Magnetization curves of an Ising model on the AlB₂-type lattice, with J₁, J₂ and J₃′

The infinite AlB₂-type lattice consists of the integer points (x, y, z) with z even and x − y divisible by 3 (type A), or z odd and x − y not divisible by 3 (type B), with metric R² = 2x² + 2xy + 2y² + z². Each site has a spin σ = ±1, and H = Σ J σᵢσⱼ, counting each pair once, with couplings labelled by symmetry class.

class | R² | example | pairs per site
1 | 2 | (1,0,1) to (0,1,1), B–B | 1
2 | 3 | (0,0,0) to (1,0,1), A–B | 4
3′ | 4 | (0,0,0) to (0,0,2), A–A | 1/3

Bound the least energy per site E₀ at each magnetization M from 0 to 1, for (J₁, J₂, J₃′) = (10, 9, 2), (6, 1, −1) and (20, 11, −3).

With spatial averages M = ⟨σ⟩ and C = ⟨σᵢσⱼ⟩, the energy per site is E = J₁C₁ + 4J₂C₂ + (1/3)J₃′C₃′. An inequality that holds in every state of a small cluster can be averaged over all the cluster's symmetry images. That makes it a linear constraint on these moments in any configuration, periodic or not. Below, a, b, c, … are the values on a cluster's sites, in order, and brackets give the classes of their pairs. Coexisting domains of two structures attain the chord between their points (M, E). Kanamori's method proves a chord to be E₀ by writing E minus the chord as a sum of nonnegative terms. Overall M = (M_A + 2M_B)/3.

For (10, 9, 2), E = 10C₁ + 36C₂ + (2/3)C₃′. A search of periodic cells suggests these structures, with moments (M_A, M_B, C₁, C₂, C₃′):
I: σ = +1 on type A and σ = −1 on type B; (1, −1, 1, −1, 1); M = −1/3, E = −76/3
II: σ = −1 on type A and σ = +1 on type B; (−1, 1, 1, −1, 1); M = 1/3, E = −76/3
III: σ = −1 only where z ≡ 0 mod 4 (6-site cell); (0, 1, 1, 0, −1); M = 2/3, E = 28/3
IV: σ = +1 everywhere; (1, 1, 1, 1, 1); M = 1, E = 140/3

On the triangle a (0,0,0), b (1,0,1), c (0,0,2) [types ABA; ab, bc in class 2; ac in 3′], ⟨(a+b+c)²⟩ = 3 + 4C₂ + 2C₃′ ≥ 1, as the sum is odd, so L₁ = 1 + 2C₂ + C₃′ ≥ 0.
On the triangle a (0,0,0), b (1,0,1), c (0,1,1) [types ABB; bc in 1; ab, ac in 2], (a+b+c)² ≥ 1 gives L₂ = 1 + C₁ + 2C₂ ≥ 0.
Chord I–II is exact, as E + 76/3 = (2/3)L₁ + 10L₂ + (44/3)(1 + C₂) ≥ 0.
On (0,0,0), (1,0,1) [types AB; in class 2], L₃ = ⟨(1−a)(1−b)⟩ = 1 − M_A − M_B + C₂ ≥ 0.
On (1,0,1), (0,1,1) [types BB; in class 1], L₄ = ⟨(1−a)(1−b)⟩ = 1 − 2M_B + C₁ ≥ 0.
Chord II–III is exact, as E − (104M − 60) = (2/3)L₁ + (104/3)L₃ + 10L₄ + (44/3)(1 − M_B) ≥ 0.
On (0,0,0), (0,0,2) [types AA; in class 3′], L₅ = ⟨(1−a)(1−b)⟩ = 1 − 2M_A + C₃′ ≥ 0.
Chord III–IV is exact, as E − (112M − 196/3) = 36L₃ + 10L₄ + (2/3)L₅ + (56/3)(1 − M_B) ≥ 0.

So in a field, with energy E − hM, M = 1/3 for 0 < h < 104, M = 2/3 for 104 < h < 112 and M = 1 for h > 112. A linear program at fixed M also bounds E₀, starting from the range that the one-site moments leave each term alone (Fréchet's inequalities). At the M of II and III these already give E₀ ≥ −76/3 and 28/3, which they attain. The L add nothing there.

For (6, 1, −1), E = 6C₁ + 4C₂ − (1/3)C₃′. The candidates are:
V: σ = +1 only where x − y ≡ 1 mod 3 (3-site cell); (−1, 0, −1, 0, 1); M = −1/3, E = −19/3
VI: σ = −1 only where x − y ≡ 1 mod 3 (3-site cell); (1, 0, −1, 0, 1); M = 1/3, E = −19/3
IV: M = 1, E = 29/3

Chord V–VI is exact, as E + 19/3 = 2L₂ + 4(1 + C₁) + (1/3)(1 − C₃′) ≥ 0.
Chord VI–IV is exact, as E − (24M − 43/3) = 4L₃ + 6L₄ + 4(1 − M_A) + (1/3)(1 − C₃′) ≥ 0.
So M = 1/3 for 0 < h < 24 and M = 1 for h > 24.

For (20, 11, −3), E = 20C₁ + 44C₂ − C₃′. The candidates are:
I: M = −1/3, E = −25
II: M = 1/3, E = −25
IV: M = 1, E = 63

Chord I–II is exact, as E + 25 = 20L₂ + 4(1 + C₂) + (1 − C₃′) ≥ 0.
Chord II–IV is exact, as E − (132M − 69) = 44L₃ + 20L₄ + 4(1 − M_B) + (1 − C₃′) ≥ 0.
So M = 1/3 for 0 < h < 132 and M = 1 for h > 132.

The searches whose results were kept took under 0.01 s, with candidate clusters and inequalities already listed.